Lowest level of a quantum-well structure with 450 meV barriers

In this cross-section the outer rectangles reach to infinity. The inner columns are 4 and 3 nm wide, and the inner rows, from the top, 6 and 5 nm high.

  1    2    3    4
  5    6   [7]   8
  9  [10] [11] [12]
 13   14  [15]  16

Brackets mark the well material, with V = 0 and effective mass m = 0.025. Elsewhere V = 450 meV and m = 0.067. Bound the lowest level E of −∇·c∇ + V in the plane, where c = (38.1/m) meV·nm², and its binding energy below the continuum of the quantum wells. Then bound the probabilities of some well-occupied rectangles.

Bounds, including those on the binding energy and probabilities, are rounded outwards (lower ones down, upper ones up). Gaps, binding energies and the probabilities' ranges come from the printed bounds.

In meV and nm, c = 1524 in the well and 568.7 outside. Motion along any one column or row costs at least that line's one-dimensional lowest level ε.

line | well widths | ε ≥
column 1, 5, 9, 13 | no well | 450
column 2, 6, 10, 14 | 5 nm | 136.2
column 3, 7, 11, 15 | unbounded | 0
column 4, 8, 12, 16 | 5 nm | 136.2
row 1, 2, 3, 4 | no well | 450
row 5, 6, 7, 8 | 3 nm | 216.4
row 9, 10, 11, 12 | unbounded | 0
row 13, 14, 15, 16 | 3 nm | 216.4

The outermost lines put the continuum's edge between 136.249 and 136.250. With ε as the potential along the other axis, and the smaller c throughout, the adiabatic bound is E ≥ 94.6 by columns and 78.1 by rows. Hard walls around a 5 nm strip give E ≤ 1524×π²/25 ≤ 601.7, too high to show binding.

Hersch's method gives each shared border its own number p, and adds p∫ψ² over that border to the energy on one side and −p∫ψ² on the other, which changes nothing in total. Each rectangle then separates into intervals with these Robin coefficients at their ends (c∂ψ/∂n + pψ = 0), and E is at least the lowest rectangle's level. The table gives each interval's two coefficients and its ground state, with rounded constants and coordinates measured within the rectangle, and adds up the exact levels, each rounded down.

rectangle | x ends: ground state | y ends: ground state | level ≥
1 | (open, −380): exp(0.668x) | (−180, open): exp(−0.317y) | 450 − 254.0 − 57.0 = 139.0
2 | (380, −410): cosh(0.721x + 1.6) | (−120, open): exp(−0.211y) | 450 − 295.8 − 25.4 = 128.8
3 | (410, 420): cos(0.593x − 0.88) | (−540, open): exp(−0.950y) | 450 + 199.6 − 512.8 = 136.8
4 | (−420, open): exp(−0.739x) | (−80, open): exp(−0.141y) | 450 − 310.3 − 11.3 = 128.4
5 | (open, −210): exp(0.369x) | (−370, 180): cosh(0.651(6−y) + 0.53) | 450 − 77.6 − 240.9 = 131.5
6 | (210, −320): cosh(0.565x + 0.78) | (−280, 120): cosh(0.493(6−y) + 0.46) | 450 − 181.8 − 138.5 = 129.7
7 | (320, 120): cos(0.294x − 0.62) | (−180, 540): sinh(0.0411(6−y) + 0.12) | 131.7 − 2.6 = 129.1
8 | (−120, open): exp(−0.211x) | (−410, 80): cosh(0.721(6−y) + 0.20) | 450 − 25.4 − 295.8 = 128.8
9 | (open, −480): exp(0.844x) | (370, 370): sin(0.405y + 0.56) | 450 − 405.2 + 93.4 = 138.2
10 | (480, −130): sin(0.152x + 0.45) | (250, 280): cos(0.246y − 0.59) | 35.4 + 92.1 = 127.5
11 | (130, 60): cos(0.200x − 0.40) | (190, 180): cos(0.210y − 0.54) | 60.6 + 67.0 = 127.6
12 | (−60, open): exp(−0.0394x) | (390, 410): cos(0.292y − 0.72) | −2.4 + 130.3 = 127.9
13 | (open, −210): exp(0.369x) | (open, −370): exp(0.651y) | 450 − 77.6 − 240.8 = 131.6
14 | (210, −340): cosh(0.600x + 0.72) | (open, −250): exp(0.440y) | 450 − 204.9 − 110.0 = 135.1
15 | (340, 170): cos(0.317x − 0.61) | (open, −190): exp(0.125y) | 153.2 − 23.7 = 129.5
16 | (−170, open): exp(−0.299x) | (open, −390): exp(0.686y) | 450 − 50.9 − 267.5 = 131.6

Hence E ≥ 127.5, set by rectangle 10. Subdividing tightens this. Each row below uses the optimal p on its grid for the lower bound, and Rayleigh–Ritz with piecewise biquadratic functions for the upper one. Those end in exponential tails.

parts per inner side | per open side | numbers p | lower | upper | gap/binding | time
1 | 1 | 24 | 128.6 | 157.4 | 4000% | 7 ms
2 | 2 | 112 | 134.7 | 137.3 | 361% | 20 ms
4 | 4 | 480 | 135.29 | 135.63 | 47% | 50 ms
8 | 8 | 1984 | 135.461 | 135.536 | 10% | 0.2 s
16 | 17 | 8580 | 135.509 | 135.529 | 2.8% | 1.9 s

It binds by 0.720 to 0.741 meV (the table divides by the first), where the adiabatic bound allows 41.7 and the certificate 8.8.

Add a potential ±v where the ground state has probability P. As a trial state it gives E(±v) ≤ E ± vP, so with E ≤ 135.529, Hersch's lower bounds on E(+v) and E(−v) confine P.

place | v | E(+v) ≥ | E(−v) ≥ | proved range of P | best trial state
12 | 2 | 136.767 | 134.082 | 61.9% to 72.4% | 67.9%
11 | 5 | 135.823 | 135.011 | 5.8% to 10.4% | 7.8%
16 | 5 | 135.773 | 135.143 | 4.8% to 7.8% | 6.3%
8 | 5 | 135.769 | 135.146 | 4.8% to 7.7% | 6.3%
the barrier | 5 | 136.182 | 134.733 | 13.0% to 16.0% | 14.5%